Second-order perturbation theory made rigorous: a lower bound on the ⁴S° energy of Fe²³⁺

In Fe²³⁺, N = 3 electrons move around a fixed nucleus of charge Z = 26. In atomic units their nonrelativistic Hamiltonian is H = Σ h_i + Σ 1/r_ij, with h = −½∇² − Z/r and the second sum over the 3 pairs. We bound E, the lowest energy with total spin S = 3/2, orbital angular momentum L = 0 and odd parity, in the continuum and not just in a basis set. H conserves those and the z components of S and L, so we fix them all. States and levels of H always mean those of this sector. Working is shown rounded, but the final bounds have been verified in interval arithmetic from the exact integrals. Bounds on E are rounded outwards, and the windows between them come from the printed numbers. Some other working uses unrounded values, so its last digits may not match, and a number printed as zero may only be small.

Shells and pairs
The levels of h are −Z²/2n², which is −338 for the K shell (1s) and −84.5 for the L shell (2s and 2p). Call everything orthogonal to them external, or X. There h ≥ −Z²/18 = −37.56. With any K electron, the other two would need L = 0 and odd parity, which two electrons can't have. The lowest occupation of the shells is L³, with a one-electron energy of −(3/8)Z² = −253.5. Its only ⁴S° term comes from the configuration 2p³. Call it Φ. Here are the hydrogenic pair states ψ, with the mean number of pairs that Φ has in each. The last column is the squared norm of the part of ψ/r₁₂ in which both electrons are external.
pair | number | ⟨r₁₂⟩ | ⟨1/r₁₂⟩ | both external
2s2p ³P° | 0 | 0.3425 | 3.453 | –
2p² ³P | 3 | 0.2776 | 4.266 | 2.44

The upper bound
Summed over the pairs, the repulsion is 3·4.266 = 12.80, so the hydrogenic state has the energy −240.70. With Z − q in place of Z in its orbitals, it has −(3/8)(Z² − q²) + 0.4922(Z − q). That is least at q = 0.656, and gives E ≤ −240.86.

Floors under the other states
Bazley's inequality says that 1/r₁₂ ≥ Π(Π r₁₂ Π)⁻¹Π for any projector Π on pair states. Take Π to project on the LL pair states. The resulting Hamiltonian conserves the occupation of the shells. A pair within Π keeps a repulsion of 1/⟨r₁₂⟩. All other pairs keep nothing.

Each other occupation that occurs in the sector has a floor under its energy.
occupation | one-electron energy ≥ | lowest term | repulsion kept | floor
L²X | −206.56 | 2s 2p ³P° | 2.92 | −203.64
LX² | −159.61 | – | 0 | −159.61
The only remaining occupation that symmetry doesn't rule out is X³, with a floor of −112.67.
Φ itself keeps a repulsion of 10.81, for an energy of −242.69. So far, then, E ≥ −242.70.

Treating Φ exactly
We needn't give up any repulsion in Φ. Let μ = ⟨Φ|H|Φ⟩ = −240.70, and let R = (H − μ)Φ be the residual. Divide the states orthogonal to Φ into parts, such that H is at least the operator that equals μ + g_c on part c, and let w_c be the squared norm of R in that part. For a state aΦ + Σ χ_c, completing the square in each χ_c gives
⟨H − μ + x⟩ ≥ x|a|² + Σ [2 Re(a⟨χ_c|R⟩) + (x + g_c)|χ_c|²] ≥ [x − Σ w_c/(x + g_c)]|a|².
So E ≥ μ − x whenever every x + g_c is positive and x ≥ Σ w_c/(x + g_c). This is the Feshbach–Schur, or Löwdin, bound. Each gap g_c is a floor less μ.

Since Φ is an eigenstate of Σ h_i, R is just the part of (Σ 1/r_ij)Φ that is orthogonal to Φ. Its weight in L²X can be estimated from the spherical mean Y(r) of the potential that an outer electron feels from the others. The external part of Y times its orbital has a squared norm of ⟨Y²⟩ less the part within K and L, which is 93.80 − 89.21 = 4.58 for 2p. That adds up to 13.8 over the outer electrons, and with exchange and the other moves it is 11.4. Its whole squared norm is the variance σ² = 18.7, and the lowest gap is g = 37.07. Temple's inequality would give x = σ²/g = 0.505. Our inequality with a single part needs x(x + 37.07) = 18.7, or x = 0.498. But not all of R lies at the lowest floor. With one part for each occupation, x = 0.39:
part | weight w | gap g | w/(x + g)
L²X | 11.4 | 37.07 | 0.30
LX² | 7.32 | 81.09 | 0.09

Step 1
We can divide a part further by the hydrogenic shell n of its external electrons, counting the continuum as n = ∞. Beyond shell n, each has h ≥ −Z²/2(n + 1)². At each step we try separating the next shell wherever we can, as far as n = 4 for one external electron and n = 3 for two.

The Hamiltonian H′ behind the floors discards D = H − H′ ≥ 0, whose mean in Φ is Δ = 12.80 − 10.81 = 1.99. With P = |Φ⟩⟨Φ|, our bound amounts to dropping (1 − P)D(1 − P). If we drop (1 − τP)D(1 − τP) instead, R is multiplied by τ, and Φ loses (1 − τ)²Δ. Writing s = Σ w_c/(x + g_c), the condition becomes x ≥ (1 − τ)²Δ + τ²s, which at the best τ is x ≥ sΔ/(s + Δ).

try | x falls by
separate n = 3 in L²X | 0.05
separate n = 3 in LX² | 0.02
use the discarded repulsion | 0.06
So we use the discarded repulsion. Then x = 0.33, with s = 0.39.

Step 2
try | x falls by
separate n = 3 in L²X | 0.04
separate n = 3 in LX² | 0.01
So we separate n = 3 in L²X. Then x = 0.29, with:
part | weight w | gap g | w/(x + g)
L²X with n = 3 for X | 5.10 | 37.07 | 0.14
L²X with n ≥ 4 for X | 6.30 | 53.50 | 0.12

Step 3
The floors don't need any repulsion in Φ. So where Π would put a pair's electron back in the L shell to make L³, we can instead project on pairs with that electron in shell n = 3. The largest eigenvalue of r₁₂ is under 16.81/Z with an L partner, so that shell's floor in L²X rises by 26(2/16.81) = 3.09. But Φ then keeps no repulsion, so Δ grows to 12.80.

try | x falls by
separate n = 4 in L²X | 0.01
separate n = 3 in LX² | 0.01
let the n = 3 electron of L²X feel the repulsion | −0.03
We keep a try only if it lowers x by at least 0.02, before rounding. Here none does, so we stop.

The proof
Take x = 0.30. The lowest gap of any state is 37.07, so every x + g_c is positive, and Σ w_c/(x + g_c) = 5.0966/37.367 + 6.2990/53.797 + 7.3155/81.392 = 0.343. With Δ = 1.992, that makes sΔ/(s + Δ) = 0.293 ≤ x. So E ≥ μ − 0.30, with μ ≥ −240.71.

Result
−241.01 ≤ E ≤ −240.86. The window of 0.15 is 1.2% of the hydrogenic state's repulsion, where Bazley's inequality alone left 1.84.